Two electrons in an elliptic quantum dot in a magnetic field

Two electrons in a trap with frequencies 1 and 3, and a magnetic field of cyclotron frequency 1, have the relative Hamiltonian H = p² + ¼[1.25x² + 9.25y²] − 0.5L + λ/r on ℝ², in oscillator units, with λ = 2 and L the angular momentum. E₁ ≤ E₂ ≤ … are its triplet levels that are odd under inversion.

Bounds, including ρ, are rounded outwards (lower ones down, upper ones up), and the starting bound on E₆ is lowered by a further 0.001. Gaps come from the printed numbers.

At λ = 0 the modes have frequencies ½[√(4² + 1²) ∓ √(2² + 1²)], so the levels 0.943519(i + ½) + 3.179587(j + ½), with i + j odd, begin with 3.0051 at (1, 0), 4.8921 at (3, 0), 5.2411 at (0, 1), 6.7791 at (5, 0), 7.1282 at (2, 1) and 8.6662 at (7, 0). The tangent 2/r ≥ 3/2.05 − r²/2.05³ takes 0.4643 off each squared trap frequency, leaving modes 0.6903 and 3.0976. So E₁ ≥ 4.047 from 1.4634 + 1.5 × 0.6903 + 0.5 × 3.0976 and E₂ ≥ 5.428 from 1.4634 + 3.5 × 0.6903 + 0.5 × 3.0976.

Trial functions are rᵏ exp(ilθ) exp(−0.45r²), with θ the angle from the x axis and |l| ≤ k ≤ D. H sends rᵏ to (l² − k²)rᵏ⁻² + λrᵏ⁻¹ + (1.8k + 1.8 − 0.5l)rᵏ + (1.5025 − 2 cos²θ)rᵏ⁺², and between l = −1, 1 and 3, cos²θ has diagonal 1/2, 1/2, 1/2 and couplings 1/4 and 1/4.

Levels rise with λ, and if Eₙ₊₁ ≥ ρ, a state with mean η < ρ and variance σ² proves Eₙ ≥ η − σ²/(ρ − η). So start from E₆ ≥ 8.665, and raise λ while the Ritz value of E₅ (D = 28) stays under that.
λ | Ritz values just below η | η − σ²/(ρ − η) | from here on
2 | 4.29, 5.98, 6.91, 7.73 | 8.2534 − (6.2×10⁻⁷)/(8.665 − 8.2534) | E₅ ≥ 8.253
2 | 4.29, 5.98, 6.91 | 7.7332 − (2.9×10⁻⁵)/(8.253 − 7.7332) | E₄ ≥ 7.733

At λ = 2, take ρ = 7.733. On the lowest three Ritz vectors, each negative eigenvalue μ of H − ρ against (H − ρ)² gives one of Lehmann's lower bounds ρ + 1/μ, from E₃ down. E₁'s gap is relative to its Coulomb shift 1.29.
D | functions | E₃ | E₂ | E₁ | σ² for E₁ | gap | time
4 | 12 | [6.23, 7.12] | [4.60, 6.99] | [1.06, 4.48] | 0.92 | 265% | 10 ms
6 | 24 | [6.72, 6.94] | [5.08, 6.39] | [4.09, 4.34] | 0.31 | 19% | 20 ms
8 | 40 | [6.868, 6.911] | [5.53, 6.13] | [4.264, 4.303] | 0.091 | 3.0% | 20 ms
12 | 84 | [6.9056, 6.9075] | [5.913, 5.992] | [4.2924, 4.2939] | 0.0048 | 0.12% | 50 ms
16 | 144 | [6.90712, 6.90735] | [5.9757, 5.9812] | [4.293526, 4.293576] | 0.00017 | 0.0039% | 80 ms
24 | 312 | [6.90733205, 6.90733301] | [5.9806364, 5.9806449] | [4.293567264, 4.293567296] | 1.1×10⁻⁷ | 2.5×10⁻⁶% | 0.22 s
For E₁ alone, ρ = 5.428 would have served too. E₁'s trial state has weights 0.0015, 0.0211, 0.2236, 0.5456, 0.1670, 0.0342, 0.0059, 0.0009, 0.0001 in l = −5, −3, −1, 1, 3, 5, 7, 9, 11, and under 0.0001 in each other l.